Temple's bound for an excited level of H₇⁶⁺ as a piece of the body-centred cubic lattice

Nuclei 1–7, each of charge 1, are fixed at (0,2,2), (1,1,1), (1,1,3), (2,0,2), (2,2,0), (2,2,2) and (2,2,4), in units of 2/√3. An electron in ℝ³, at distances r₁, …, r₇ from them, has H = −½Δ − 1/r₁ − … − 1/r₇ in atomic units. We enclose the lowest level E that transforms like z under C₂v, about the centroid, from a trial function's mean ⟨H⟩ and variance σ².

Bounds are rounded outwards (lower ones down, upper ones up), and gaps come from the printed numbers. Each basis's ⟨H⟩ and Eckart's numerator are rounded up, and ρ and Eckart's denominator down.

The point group C₂v makes the sites within {1,4}, {2,3} and {5,7} equivalent. The distances, which the sums use unrounded, are
site | to 1 | to 2 | to 3 | to 4 | to 5 | to 6 | to 7 | others' charge/distance, summed
1 | 0 | 2 | 2 | 3.27 | 3.27 | 2.31 | 3.27 | 2.35
2 | 2 | 0 | 2.31 | 2 | 2 | 2 | 3.83 | 2.69
5 | 3.27 | 2 | 3.83 | 3.27 | 0 | 2.31 | 4.62 | 2.02
6 | 2.31 | 2 | 2 | 2.31 | 2.31 | 0 | 2.31 | 2.73

All trial functions below have E's symmetry. If ρ is at most the next level of that symmetry, then ⟨(H−E)(H−ρ)⟩ ≥ 0, so E ≥ ⟨H⟩ − σ²/(ρ − ⟨H⟩) once ⟨H⟩ < ρ. Birman–Schwinger with N Sturmian shells on each of the 7 sites and a bounded tail certifies these floors under the first three such levels:
N | lowest | second | third | time
2 | −4.54 | −4.47 | −3.37 | 60 ms
4 | −3.08 | −2.59 | −1.92 | 60 ms
6 | −2.95 | −2.30 | −1.74 | 0.1 s
8 | −2.93 | −2.26 | −1.72 | 0.4 s
12 | −2.93 | −2.24 | −1.71 | 3.8 s
13 | −2.922 | −2.237 | −1.707 | 6.0 s
So take ρ = −2.24.

As a first trial function u, add up
3e^(−0.2rᵢ²) + 10e^(−rᵢ²) + 3e^(−6rᵢ²) for i = 2, and its negative for i = 3;
3e^(−rᵢ²) + e^(−6rᵢ²) for i = 5, and its negative for i = 7.
With T = −½Δ and V = T − H, normalized u has ⟨T⟩ = 1.089, ⟨V⟩ = 3.903, ‖Tu‖² = 2.632, 2⟨Tu,Vu⟩ = 11.297 and ⟨V²⟩ = 17.145. So ⟨H⟩ is in [−2.815, −2.814] and σ² = ‖Hu‖² − ⟨H⟩² ≈ 2.632 − 11.297 + 17.145 − 7.919, from unrounded integrals, is at most 0.562, which gives E ≥ −2.815 − 0.562/0.574 ≥ −3.80.

Now give each site Gaussians with exponents 0.02×2.5ʲ, j = 0–32 for s, 0–16 for p, 0–7 for d and 2–5 for f, and keep their combinations of that symmetry; the interval integrals take 34 s. Temple uses the Ritz vector, and Lehmann's bound is Temple's maximized over the basis, which grows in j or in angular momentum, whichever gives the smaller σ². The split is the percentage of σ² within 0.08 of a site, from 0.08 to 0.8, and beyond 0.8 (uncertified).
basis | size | ⟨H⟩ | σ² ≤ | split | Temple | Lehmann | its gap/(−E)
s, j≤4 | 10 | −2.819 | 0.659 | 33/50/17 | −3.96 | −3.79 | 33%
s, j≤7 | 16 | −2.854 | 0.372 | 64/17/19 | −3.46 | −3.38 | 18%
s, j≤11 | 24 | −2.855 | 0.155 | 33/20/47 | −3.11 | −3.08 | 7.7%
sp, j≤11 | 96 | −2.9178 | 0.0505 | 90/4/6 | −2.993 | −2.983 | 2.2%
sp, j≤16 | 136 | −2.9178 | 0.00961 | 51/19/30 | −2.932 | −2.930 | 0.42%
spd, j≤16 | 208 | −2.91851 | 0.00487 | 95/2/3 | −2.9257 | −2.9253 | 0.23%
spd, j≤21 | 218 | −2.918519 | 0.000746 | 67/13/20 | −2.91962 | −2.91950 | 0.034%
spd, j≤26 | 228 | −2.918519 | 0.000316 | 22/31/47 | −2.91899 | −2.91889 | 0.013%
spdf, j≤26 | 280 | −2.9185367 | 6.45×10⁻⁵ | 75/10/15 | −2.918632 | −2.918628 | 0.0031%
spdf, j≤32 | 292 | −2.9185367 | 2.00×10⁻⁵ | 18/31/51 | −2.918567 | −2.918563 | 0.00090%
In the last row Temple's bound is 2.00×10⁻⁵/0.679 ≈ 2.9×10⁻⁵ under ⟨H⟩, and beats the Sturmian floor −2.922.

Raising the top exponent from 46566 to 4.5×10⁶ divides σ² by 6.5 and lifts Temple's bound by 0.0061, while the unrounded ⟨H⟩ moves by 3×10⁻⁹. A missing cusp costs variance in proportion to (charge × ψ)² at the site. The best ψ has |ψ| < 0.0001 at {1,4}, |ψ| = 0.48 at {2,3}, |ψ| = 0.22 at {5,7} and |ψ| < 0.0001 at {6}, which, counting every site, predicts shares of <1%, 83%, 17% and <1%; within 0.08 of the sites, the row spd, j≤16 has <1%, 83%, 17% and <1%.

Leaving out some of the 292 functions moves the two unrounded bounds as follows:
left out | ⟨H⟩ rises by | Lehmann falls by
j>11 | 3.5×10⁻⁶ | 0.058
exponents up to 0.05 | 3.0×10⁻⁸ | 2.2×10⁻⁷
p | 0.0012 | 0.014
d | 0.00021 | 0.0022
f | 1.7×10⁻⁵ | 0.00026
those on {1,4} | 0.00018 | 0.0020
those on {2,3} | 0.028 | 0.036
those on {5,7} | 0.0091 | 0.0055
those on {6} | 0.00029 | 0.0032

The second level's floor from N = 2, −4.47, is under E itself and can't serve as ρ. With ρ = −2.59 from N = 4, Temple's last gap would be 6.1×10⁻⁵ in place of 2.9×10⁻⁵. Lehmann's method with two levels under ρ = −1.71 gives E ≥ −2.918552. Its floor for the second level of this symmetry, with the second Ritz value, puts that level in [−2.231419, −2.231373], which is [0.687117, 0.687179] above E. By Eckart's inequality, at most (⟨H⟩ − E)/(ρ − E) ≤ 1.6×10⁻⁵/0.678 ≤ 2.4×10⁻⁵ of the last Ritz vector's squared norm lies outside the true state. Altogether −2.918552 ≤ E ≤ −2.9185367.